The hyperfine ground state of a donor with 35 nuclei

A spin 1/2, S₁, has H = Σ A S₁·I (model values, MHz) with 1 × ³¹P (I = 1/2, A = 40), 4 × ²⁹Si (I = 1/2, A = 24), 6 × ²⁹Si (I = 1/2, A = 20) and 24 × ²⁹Si (I = 1/2, A = 8). Bound the lowest energy E₀.

Bounds are rounded outwards (lower ones down, upper ones up), term by term in the sums for δ. Errors come from the printed bounds.

E₀ is at least the sum of the minima of H's parts, and for spins a ≤ b a dot product lies between −a(b+1) and ab. Nucleus by nucleus, E₀ ≥ −40×(1/2)×(1/2 + 1) − 4×24×(1/2)×(1/2 + 1) − 6×20×(1/2)×(1/2 + 1) − 24×8×(1/2)×(1/2 + 1) = −336.

Call the groups' total spins S₂ to S₅. A star of bonds has no sign problem, so by Perron–Frobenius the ground state has each at its largest size, K = 1/2 for S₂, 4×1/2 = 2 for S₃, 6×1/2 = 3 for S₄ and 24×1/2 = 12 for S₅. Lieb–Mattis gives its total spin, S = |1/2 + 2 + 3 + 12 − 1/2| = 17. The collinear state gives E₀ ≤ −(1/2)×(40×1/2 + 24×2 + 20×3 + 8×12) = −112, and group by group E₀ ≥ −40×(1/2)×(1/2 + 1) − 24×(1/2)×(2 + 1) − 20×(1/2)×(3 + 1) − 8×(1/2)×(12 + 1) = −158.

Slice the couplings into nested layers, each with one coupling to a sum of spins S(…):
  16 S₁·S₂ ≥ −16×(1/2)×(1/2 + 1) = −12
  4 S₁·S(2,3) ≥ −4×(1/2)×(5/2 + 1) = −7
  12 S₁·S(2,3,4) ≥ −12×(1/2)×(11/2 + 1) = −39
  8 S₁·S(2,3,4,5) ≥ −8×(1/2)×(35/2 + 1) = −74
So E₀ ≥ −132.

For spin 1/2 and A > 0 the ground state has every group up and the central spin down, mixed with single flip-flops. Its energy is −ΣAK/2 − δ, where the secular equation reads δ = Σ A²K/(2ΣAK + 2δ − A). Here 2ΣAK = 448 and A²K = 40²×1/2 = 800, 24²×2 = 1152, 20²×3 = 1200, 8²×12 = 768. The right side falls with δ, so upper and lower bounds alternate, starting from half the largest A:
  δ ≤ 20 gives δ ≥ 800/448 + 1152/464 + 1200/468 + 768/480 ≥ 1.785 + 2.482 + 2.564 + 1.6 = 8.431
  δ ≥ 8.431 gives δ ≤ 800/424.862 + 1152/440.862 + 1200/444.862 + 768/456.862 ≤ 1.883 + 2.614 + 2.698 + 1.682 = 8.877
  δ ≤ 8.877 gives δ ≥ 800/425.754 + 1152/441.754 + 1200/445.754 + 768/457.754 ≥ 1.879 + 2.6077 + 2.692 + 1.6777 = 8.8564
  δ ≥ 8.8564 gives δ ≤ 800/425.7128 + 1152/441.7128 + 1200/445.7128 + 768/457.7128 ≤ 1.8793 + 2.6081 + 2.6924 + 1.678 = 8.8578
So E₀ ≥ −(448/4 + 8.8578) = −120.8578, and E₀ ≤ −120.8564.

From above, couple spins of sizes a and b to c (a ⊗ b → c), step by step. In a coupled state Sᵢ acts as gᵢS(X) (projection theorem), with g = 1 at first. Joining X to Y adds the energy G times the product S(X)·S(Y), where G = Σ A gᵢgⱼ over the bonds between them:
  Align S(2,3,4,5) to 35/2: g = 1/35 for spin 1/2, 4/35 for spin 2, 6/35 for spin 3 and 24/35 for spin 12.
  S₁ with S(2,3,4,5), 1/2 ⊗ 35/2 → 17: product (306 − 0.75 − 323.75)/2 = −9.25, G = 40×(1/35) + 24×(4/35) + 20×(6/35) + 8×(24/35) = 12.8, energy −118.4.
So E₀ ≤ −118.4, with S = 17.

Diagonalizing 5 states certifies −120.8575 ≤ E₀ ≤ −120.8574 MHz. Measured from the upper end, and relative to the 8.8574 that it gains below the collinear state, the errors are 2429% for nuclei, 419% for groups, 126% for layers, <0.01% for δ's lower bound on E₀ and 28% for the coupled state. At total Sᶻ = 17, ⟨Sᶻ⟩ ≈ −0.461 for S₁, 0.492 for S₂, 1.989 for S₃, 2.988 for S₄ and 11.993 for S₅, which add up to it apart from rounding.